Spin-3/2 Ising model on the checkerboard lattice, with J₁, J₂, J₂′ and D

The infinite checkerboard lattice consists of the integer points (x, y) with x + y odd, with metric R² = x² + y². Only symmetries that also keep the grid of points with x and y both even count. Each site has a doubled spin S = ±1 or ±3, and H = Σ J SᵢSⱼ + Σ D Sᵢ², counting each pair once, with couplings labelled by symmetry class.

class | R² | example | pairs per site
1 | 2 | (1,0) to (0,1) | 2
2 | 4 | (−1,0) to (1,0) | 1
2′ | 4 | (0,1) to (2,1) | 1

Bound the ground-state energy per site, E₀, for (J₁, J₂, J₂′, D) = (5, 2, 2, 7), (5, 3, 3, 7), (3, 1, 3, 1), (−4, 2, 1, 5) and (−4, 2, −1, 1).

With spatial averages Q = ⟨S²⟩ and C = ⟨SᵢSⱼ⟩, the energy per site is E = 2J₁C₁ + J₂C₂ + J₂′C₂′ + DQ. An inequality that holds in every state of a small cluster can be averaged over all the cluster's symmetry images. That makes it a linear constraint on these moments in any configuration, periodic or not. Below, a, b, c, … are the values on a cluster's sites, in order, and brackets give the classes of their pairs. Each step adds a constraint that the last optimum violates, and minimizes E again. The steps were picked from a wider search, with the final certificate known.

For (5, 2, 2, 7), E = 7Q + 10C₁ + 2C₂ + 2C₂′. Term by term, E ≥ −119 at the moments (Q, C₁, C₂, C₂′) = (1, −9, −9, −9).
On the pair a (1,0), b (0,1) [in class 1], ⟨(a+b)²⟩ = 2Q + 2C₁, so L₁ = Q + C₁ ≥ 0. It was −8 at the last optimum; now linear programming gives E ≥ −63 at (9, −9, −9, −9).
On the right triangle a (−1,0), b (1,0), c (0,1) [ac, bc in class 1; ab in 2], ⟨(2a+2b+3c)²⟩ = 17Q + 24C₁ + 8C₂ ≥ 1, as the sum is odd, so L₂ = −1 + 17Q + 24C₁ + 8C₂ ≥ 0. It was −136; now E ≥ −29 at (9, −9, 8, −9).
On (1,0), (0,1), (2,1) [ab, ac in 1; bc in 2′], (a+b+c)² ≥ 1 gives L₃ = −1 + 3Q + 4C₁ + 2C₂′ ≥ 0. It was −28; now E ≥ −1 at (9, −9, 8, 5).
On the square a (0,−1), b (−1,0), c (1,0), d (0,1) [ab, ac, bd, cd in 1; ad, bc in 2], ⟨(a+b+c+d)²⟩ = 4Q + 8C₁ + 4C₂, so L₄ = Q + 2C₁ + C₂ ≥ 0. It was −1; now E ≥ 1 at (1, −1, 1, 1).
The certificate is E − 1 = 2L₁ + L₃ + 2L₄, in which no term is negative. From above, a search of periodic cells suggests S = −1 where x ≡ 0 mod 2; otherwise S = +1 (2-site cell). Per cell SᵢSⱼ sums to −4 over 4, 2 over 2 and 2 over 2 pairs, which matches the optimum, so E₀ = 1.
Relative to the ordering energy (a uniformly random configuration’s energy minus this one’s), 35 − 1 = 34, the gap went 353%, 188%, 88%, 5.9%, 0, and dropping one constraint reopens it to 4.7% (L₁), 82% (L₃) or 5.9% (L₄). For general couplings the multipliers are 2J₁ − 2J₂ − 2J₂′ on L₁, J₂′/2 on L₃, J₂ on L₄ and (2J₂ + J₂′ + 2D − 4J₁)/2 on (−1 + Q). Varying D alone, the proof holds for D ≥ 7.

For (5, 3, 3, 7), E = 7Q + 10C₁ + 3C₂ + 3C₂′. With L₁ to L₄, E ≥ −7 at (1, 4, −9, −9).
On the sites of L₂, (2a+2b+c)² ≥ 1 gives L₅ = −1 + 9Q + 8C₁ + 8C₂ ≥ 0. It was −32; now E ≥ −17/7 at (39/7, 4/7, −47/7, −9).
On (0,1), (2,1) [in class 2′], ⟨(a+b)²⟩ = 2Q + 2C₂′, so L₆ = Q + C₂′ ≥ 0. It was −24/7; now E ≥ 1 at (1, 0, −1, −1).
The certificate is E − 1 = L₃ + 3L₄ + L₆. Take S = −1 where x − y ≡ 1 mod 4; otherwise S = +1 (4-site √2×√2 cell). Per cell SᵢSⱼ sums to 0 over 8, −4 over 4 and −4 over 4 pairs, which matches the optimum, so E₀ = 1.
Relative to the ordering energy, 35 − 1 = 34, the gap went 24%, 10%, 0, and dropping one constraint reopens it to 82% (L₃), 34% (L₄) or 10% (L₆). The simpler choice of S = −1 where x ≡ 0 mod 2; otherwise S = +1 (2-site cell) has moments (1, −1, 1, 1), so the certificate's nonzero term is L₆ = 2, and it lies 2 above the lower bound.

For (3, 1, 3, 1), E = Q + 6C₁ + C₂ + 3C₂′. With L₁ to L₆, E ≥ −35 at (9, −2, −5, −9).
On the sites of L₃, (a+2b+2c)² ≥ 1 gives L₇ = −1 + 9Q + 8C₁ + 8C₂′ ≥ 0. It was −8; now E ≥ −33 at (9, −3, −3, −7).
On the square a (1,0), b (0,1), c (2,1), d (1,2) [ab, ac, bd, cd in 1; ad, bc in 2′], ⟨(a+b+c+d)²⟩ = 4Q + 8C₁ + 4C₂′, so L₈ = Q + 2C₁ + C₂′ ≥ 0. It was −4; now E ≥ −27 at (9, 0, −9, −9).
The certificate is E + 27 = L₄ + 2L₈ + 2(9 − Q) + (9 + C₂′). Take S = −3 where x + y ≡ 1 mod 4; otherwise S = +3 (4-site √2×√2 cell). Per cell SᵢSⱼ sums to 0 over 8, −36 over 4 and −36 over 4 pairs, which matches the optimum, so E₀ = −27.
Relative to the ordering energy, 5 + 27 = 32, the gap went 25%, 19%, 0, and dropping one constraint reopens it to 19% (L₈). Dropping just L₄ costs nothing. For general couplings the multipliers are J₂ on L₄, J₁ − J₂ on L₈, J₁ − D on (9 − Q) and J₂ + J₂′ − J₁ on (9 + C₂′). Varying J₂′ alone, the proof holds for J₂′ ≥ 2. Below 2 the structure is beaten by S = −3 where x ≡ 1 mod 2; otherwise S = +3 (2-site cell), with moments (9, −9, 9, 9).

For (−4, 2, 1, 5), E = 5Q − 8C₁ + 2C₂ + C₂′. With L₁ to L₈, E ≥ −86 at (1, 9, −9, −1).
On the sites of L₁, ⟨(a−b)²⟩ = 2Q − 2C₁, so L₉ = Q − C₁ ≥ 0. It was −8; now E ≥ −54 at (9, 9, −9, −9).
On the sites of L₂, (2a+2b−3c)² ≥ 1 gives L₁₀ = −1 + 17Q − 24C₁ + 8C₂ ≥ 0. It was −136; now E ≥ −20 at (9, 9, 8, −9).
On the sites of L₃, (b+c−a)² ≥ 1 gives L₁₁ = −1 + 3Q − 4C₁ + 2C₂′ ≥ 0. It was −28; now E ≥ −6 at (9, 9, 8, 5).
On the sites of L₃, ⟨(b+c−2a)²⟩ = 6Q − 8C₁ + 2C₂′, so L₁₂ = 3Q − 4C₁ + C₂′ ≥ 0. It was −4, but (9, 7, 2, 1) still reaches −6.
On the sites of L₄, ⟨(b+c−a−d)²⟩ = 4Q − 8C₁ + 4C₂, so L₁₃ = Q − 2C₁ + C₂ ≥ 0. It was −3; now E ≥ 0 at (1, 1, 1, 1).
The certificate is E = L₁₂ + 2L₁₃. Take S = +3 everywhere. Per cell SᵢSⱼ sums to 36 over 4, 18 over 2 and 18 over 2 pairs, and the moments are (9, 9, 9, 9), so E₀ = 0.
Relative to the ordering energy, 25, the gap went 344%, 216%, 80%, 24%, 24%, 0, and dropping one constraint reopens it to 16% (L₁₂) or 24% (L₁₃).

For (−4, 2, −1, 1), E = Q − 8C₁ + 2C₂ − C₂′. With L₁ to L₁₃, E ≥ −54 at (9, 9, 9, 9).
The certificate is E + 54 = 2L₁₃ + (9 − Q) + 4(9 − C₁) + (9 − C₂′). Take S = +3 everywhere. Per cell SᵢSⱼ sums to 36 over 4, 18 over 2 and 18 over 2 pairs, which matches the optimum, so E₀ = −54.
Relative to the ordering energy, 5 + 54 = 59, dropping one constraint reopens the gap to 3.4% (L₁₃). As C₂ = 9 + L₁₃ + (9 − Q) − 2(9 − C₁), and C₂ ≤ 9 always, any configuration within ε of E₀ has 9 − (1/2)ε ≤ C₂ ≤ 9.

The searches whose results were kept took 0.03 s, with candidate clusters and inequalities already listed.